Bound states of a network with nine attractive vertices and two leads

The wires are AB, AC, AD, BE, CD, CF, EG, FH, GI, HJ, IK, JL, JM, KN of length 1. Half-infinite leads start at A and C. A continuous ψ has the energy ∫ψ′² + Σαψ(vertex)², with α = −1 at B, E, F, G, H, I, L, M and N; α = 0 at A, C and J; α = 2 at D and K. Count the levels λ = −κ² below the continuum, and bound them.

Bounds on λ and κ are rounded outwards (lower ones down, upper ones up), and for the supersolution κ coth κℓ is rounded down and κ/sinh κℓ up. Percentages and factors come from the printed bounds, and are rounded up.

For given vertex values, named after the vertices, the least energy is approached with ψ linear on the wires and nearly constant on the leads:

3A² + B² + 3C² + 4D² + E² + F² + G² + H² + I² + 3J² + 4K² − 2AB − 2AC − 2AD − 2BE − 2CD − 2CF − 2EG − 2FH − 2GI − 2HJ − 2IK − 2JL − 2JM − 2KN
= (B − A − E)² + 4(D − A/4 − C/4)² + (7/4)(A − 5C/7 − 4E/7)² + (13/7)(C − 5E/13 − 7F/13)² − (11/13)(E + 5F/11 + 13G/11)² + (7/11)(F + 5G/7 − 11H/7)² + (13/7)(G + 5H/13 − 7I/13)² − (11/13)(H − 5I/11 + 13J/11)² + (7/11)(I − 5J/7 − 11K/7)² + (17/7)(K − 5J/17 − 7N/17)² − (7/17)(N + 5J/7)² + (27/7)(J − 7L/27 − 7M/27)² − (7/27)(L + M)².

With four negative squares, there are exactly four negative levels. Only 13 squares appear, so there is also a bounded solution at exactly zero energy.

Cutting every wire at its midpoint lowers all levels, and forcing ψ = 0 at a vertex's neighbours raises the lowest. Either way, each attractive vertex is left at the centre of a star, whose κ solves one equation.

vertex | cut star | pinned star
B, E, F, G, H, I | κ[2 tanh(κ/2)] = 1, κ ≤ 1.044 | unbound: Σ1/ℓ = 2 ≥ 1
L, M, N | κ[tanh(κ/2)] = 1, κ ≤ 1.544 | unbound: Σ1/ℓ = 1 ≥ 1

So λ₁ ≥ −2.39. No pinned star binds, though the network does.

For given vertex values, the least energy plus κ²∫ψ² is a quadratic form. Its matrix Q has the diagonal α + κ×(leads) + Σκ coth κℓ and the off-diagonals −κ/sinh κℓ. At κ = 1.11, (κ coth κℓ, κ/sinh κℓ) is (1.380, 0.821) for ℓ = 1. Rounded down and applied to (1, 1, 1, 1, 1, 4, 1, 7, 1, 11, 1, 24, 24, 3), Q gives

A: 5.250×1 − 0.821×(1 + 1 + 1) = 2.787
B: 1.760×1 − 0.821×(1 + 1) = 0.118
C: 5.250×1 − 0.821×(1 + 1 + 4) = 0.324
D: 4.760×1 − 0.821×(1 + 1) = 3.118
E: 1.760×1 − 0.821×(1 + 1) = 0.118
F: 1.760×4 − 0.821×(1 + 7) = 0.472
G: 1.760×1 − 0.821×(1 + 1) = 0.118
H: 1.760×7 − 0.821×(4 + 11) = 0.005
I: 1.760×1 − 0.821×(1 + 1) = 0.118
J: 4.140×11 − 0.821×(7 + 24 + 24) = 0.385
K: 4.760×1 − 0.821×(1 + 3) = 1.476
L: 0.380×24 − 0.821×11 = 0.089
M: 0.380×24 − 0.821×11 = 0.089
N: 0.380×3 − 0.821×1 = 0.319

Such a positive vector with no negative row (a supersolution) makes Q positive semidefinite, so λ₁ ≥ −1.2321. In general Q has one negative pivot for each level below −κ². Take the pivots from A to N.

At κ = 1.102 they are 5.23, 1.62, 5.09, 4.43, 1.33, 1.61, 1.24, 1.33, 1.21, 3.62, 4.19, 0.188, 0.0018, 0.214, and at 1.101 the negative one is M's −0.00061, so −1.2145 ≤ λ₁ ≤ −1.2122.
At κ = 0.911 they are 4.70, 1.36, 4.52, 4.10, 0.958, 1.34, 0.727, 0.957, 0.474, 2.99, 2.91, 0.0068, −9.62, 0.00019, and at 0.91 the negative ones are M's −11 and N's −0.0027, so −0.8300 ≤ λ₂ ≤ −0.8281.
At κ = 0.759 they are 4.31, 1.18, 4.09, 3.83, 0.652, 1.15, 0.097, 0.622, −7.54, 2.29, 4.48, −0.177, 0.563, 0.00020, and at 0.758 the negative ones are I's −8.1, L's −0.18 and N's −0.00072, so −0.5761 ≤ λ₃ ≤ −0.5745.
At κ = 0.441 they are 3.63, 0.870, 3.30, 3.28, −0.024, 1.52, 21.8, −0.017, 2.46, 28.2, 3.32, 0.026, −0.027, 0.0015, and at 0.44 the negative ones are E's −0.026, H's −0.019, M's −0.039 and N's −0.057, so −0.19449 ≤ λ₄ ≤ −0.19360.

Against those upper bounds, κ² of the deepest cut stars overstates the binding energies by at most 97%, a factor of 2.9, a factor of 4.2 and a factor of 5.7, and the supersolution, with κ set just above the numerical ground state's, overstates the first by at most 1.7%.